Bound states of a tree with ten attractive vertices and three leads

The wires are EH, HJ of length 1; AB, BD, DF of length 2; AC, DE, EG, GI, HK of length 3. Half-infinite leads start at A, C and D. A continuous ψ has the energy ∫ψ′² + Σαψ(vertex)², with α = −2 at A, B, C, E, F, G, H, I, J and K; α = 0 at D. Count the levels λ = −κ² below the continuum, and bound them.

Bounds on λ and κ are rounded outwards (lower ones down, upper ones up), and for the supersolution κ coth κℓ is rounded down and κ/sinh κℓ up. Percentages and factors come from the printed bounds, and are rounded up.

For given vertex values, named after the vertices, the least energy is approached with ψ linear on the wires and nearly constant on the leads:

−7A²/6 − B² − 5C²/3 + 4D²/3 − E²/3 − 3F²/2 − 4G²/3 + H²/3 − 5I²/3 − J² − 5K²/3 − AB − 2AC/3 − BD − 2DE/3 − DF − 2EG/3 − 2EH − 2GI/3 − 2HJ − 2HK/3
= −(5/3)(C + A/5)² − (11/10)(A + 5B/11)² − (17/22)(B + 11D/17)² − (3/2)(F + D/3)² + (31/17)(D − 17E/93)² − (5/3)(I + G/5)² − (19/15)(G + 5E/19)² − (1625/5301)(E + 5301H/1625)² − (J + H)² + (22403/4875)(H − 1625K/22403)² − (37880/22403)K².

With nine negative squares, there are exactly nine negative levels.

Cutting every wire at its midpoint lowers all levels, and forcing ψ = 0 at a vertex's neighbours raises the lowest. Either way, each attractive vertex is left at the centre of a star, whose κ solves one equation.

vertex | cut star | pinned star
A | κ[1 + tanh(κ) + tanh(3κ/2)] = 2, κ ≤ 0.801 | κ[1 + coth(2κ) + coth(3κ)] = 2, κ ≥ 0.618
B | κ[2 tanh(κ)] = 2, κ ≤ 1.2 | κ[2 coth(2κ)] = 2, κ ≥ 0.957
C | κ[1 + tanh(3κ/2)] = 2, κ ≤ 1.044 | κ[1 + coth(3κ)] = 2, κ ≥ 0.997
E | κ[tanh(κ/2) + 2 tanh(3κ/2)] = 2, κ ≤ 0.915 | κ[coth(κ) + 2 coth(3κ)] = 2, κ ≥ 0.392
F | κ[tanh(κ)] = 2, κ ≤ 2.066 | κ[coth(2κ)] = 2, κ ≥ 1.99
G | κ[2 tanh(3κ/2)] = 2, κ ≤ 1.082 | κ[2 coth(3κ)] = 2, κ ≥ 0.994
H | κ[2 tanh(κ/2) + tanh(3κ/2)] = 2, κ ≤ 1.059 | unbound: Σ1/ℓ = 7/3 ≥ 2
I, K | κ[tanh(3κ/2)] = 2, κ ≤ 2.01 | κ[coth(3κ)] = 2, κ ≥ 1.99
J | κ[tanh(κ/2)] = 2, κ ≤ 2.4 | κ[coth(κ)] = 2, κ ≥ 1.91

So −5.76 ≤ λ₁ ≤ −3.96.

For given vertex values, the least energy plus κ²∫ψ² is a quadratic form. Its matrix Q has the diagonal α + κ×(leads) + Σκ coth κℓ and the off-diagonals −κ/sinh κℓ. At κ = 2.01, (κ coth κℓ, κ/sinh κℓ) is (2.083, 0.549) for ℓ = 1; (2.011, 0.073) for ℓ = 2; (2.010, 0.010) for ℓ = 3. Rounded down and applied to (1, 1, 1, 1, 1, 7, 1, 3, 1, 20, 20), Q gives

A: 4.031×1 − 0.073×1 − 0.010×1 = 3.948
B: 2.022×1 − 0.073×(1 + 1) = 1.876
C: 2.020×1 − 0.010×1 = 2.01
D: 8.042×1 − 0.073×(1 + 7) − 0.010×1 = 7.448
E: 4.103×1 − 0.010×(1 + 1) − 0.549×3 = 2.436
F: 0.011×7 − 0.073×1 = 0.004
G: 2.020×1 − 0.010×(1 + 1) = 2
H: 4.176×3 − 0.549×(1 + 20) − 0.010×20 = 0.799
I: 0.010×1 − 0.010×1 = 0
J: 0.083×20 − 0.549×3 = 0.013
K: 0.010×20 − 0.010×3 = 0.17

Such a positive vector with no negative row (a supersolution) makes Q positive semidefinite, so λ₁ ≥ −4.0401. In general Q has one negative pivot for each level below −κ². Take the pivots from A to K.

At κ = 2.002 they are 4.01, 2.01, 2.00, 8.01, 4.08, 0.0027, 2.00, 4.08, 0.0020, 0.0020, 0.0011, and at 2.001 the negative one is K's −0.00075, so −4.0081 ≤ λ₁ ≤ −4.0040.
At κ = 2.001 they are 4.00, 2.00, 2.00, 8.00, 4.08, 0.0017, 2.00, 4.08, 0.00098, 0.0010, −0.00075, and at 2 the negative ones are I's −2.5×10⁻⁵ and K's −3.8, so −4.0041 ≤ λ₂ ≤ −4.0000.
At κ = 2 they are 4.00, 2.00, 2.00, 8.00, 4.07, 0.00067, 2.00, 4.07, −2.5×10⁻⁵, 4.7×10⁻⁷, −3.79, and at 1.999 the negative ones are F's −0.00033, I's −0.0010 and J's −0.0010, so −4.0000 ≤ λ₃ ≤ −3.9960.
At κ = 1.999 they are 4.00, 2.00, 2.00, 8.00, 4.07, −0.00033, 2.00, 4.07, −0.0010, −0.0010, 0.00078, and at 1.998 the negative ones are F's −0.0013, I's −0.0020, J's −0.0020 and K's −0.0011, so −3.9961 ≤ λ₄ ≤ −3.9920.
At κ = 1.017 they are 1.09, 0.038, 0.015, 0.201, 1.32, −1.33, 0.036, 1.03, −1.26, −1.36, −0.983, and at 1.016 the negative ones are D's −0.80, F's −0.86, I's −1.3, J's −1.4 and K's −0.98, so −1.0343 ≤ λ₅ ≤ −1.0322.
At κ = 0.995 they are 1.03, −0.0090, 0.068, 2.19, 1.31, −1.00, −0.0076, 1.63, −0.128, 0.484, −1.02, and at 0.994 the negative ones are B's −0.011, F's −1.0, G's −0.0096, I's −0.26, J's −0.57 and K's −1.0, so −0.9901 ≤ λ₆ ≤ −0.9880.
At κ = 0.992 they are 1.02, −0.015, 0.029, 0.406, 1.28, −1.16, −0.014, 1.38, −0.432, −0.998, −1.01, and at 0.991 the negative ones are B's −0.018, D's −0.73, F's −0.87, G's −0.015, I's −0.48, J's −1.1 and K's −1.0, so −0.9841 ≤ λ₇ ≤ −0.9820.
At κ = 0.614 they are −0.011, 13.4, −0.886, 2.76, 0.399, −1.33, −0.808, −1.04, −1.29, −0.024, 0.076, and at 0.613 the negative ones are A's −0.014, C's −0.89, F's −1.3, G's −0.81, H's −1.1, I's −1.3, J's −0.033 and K's −0.34, so −0.3770 ≤ λ₈ ≤ −0.3757.
At κ = 0.498 they are −0.296, −0.076, 0.752, −0.071, 0.964, −0.859, −0.817, 2.19, −1.39, −1.34, −1.47, and at 0.497 the negative ones are A's −0.30, B's −0.081, D's −0.35, F's −1.1, G's −1.0, H's −1.1, I's −1.4, J's −0.10 and K's −1.0, so −0.24801 ≤ λ₉ ≤ −0.24700.

Against those upper bounds, κ² of the deepest cut stars overstates the binding energies by at most 44%, 6.8%, 1.2%, 1.3%, 40%, 19%, 15%, a factor of 3.0 and a factor of 3.4, and the supersolution, with κ set just above the numerical ground state's, overstates the first by at most 0.91%.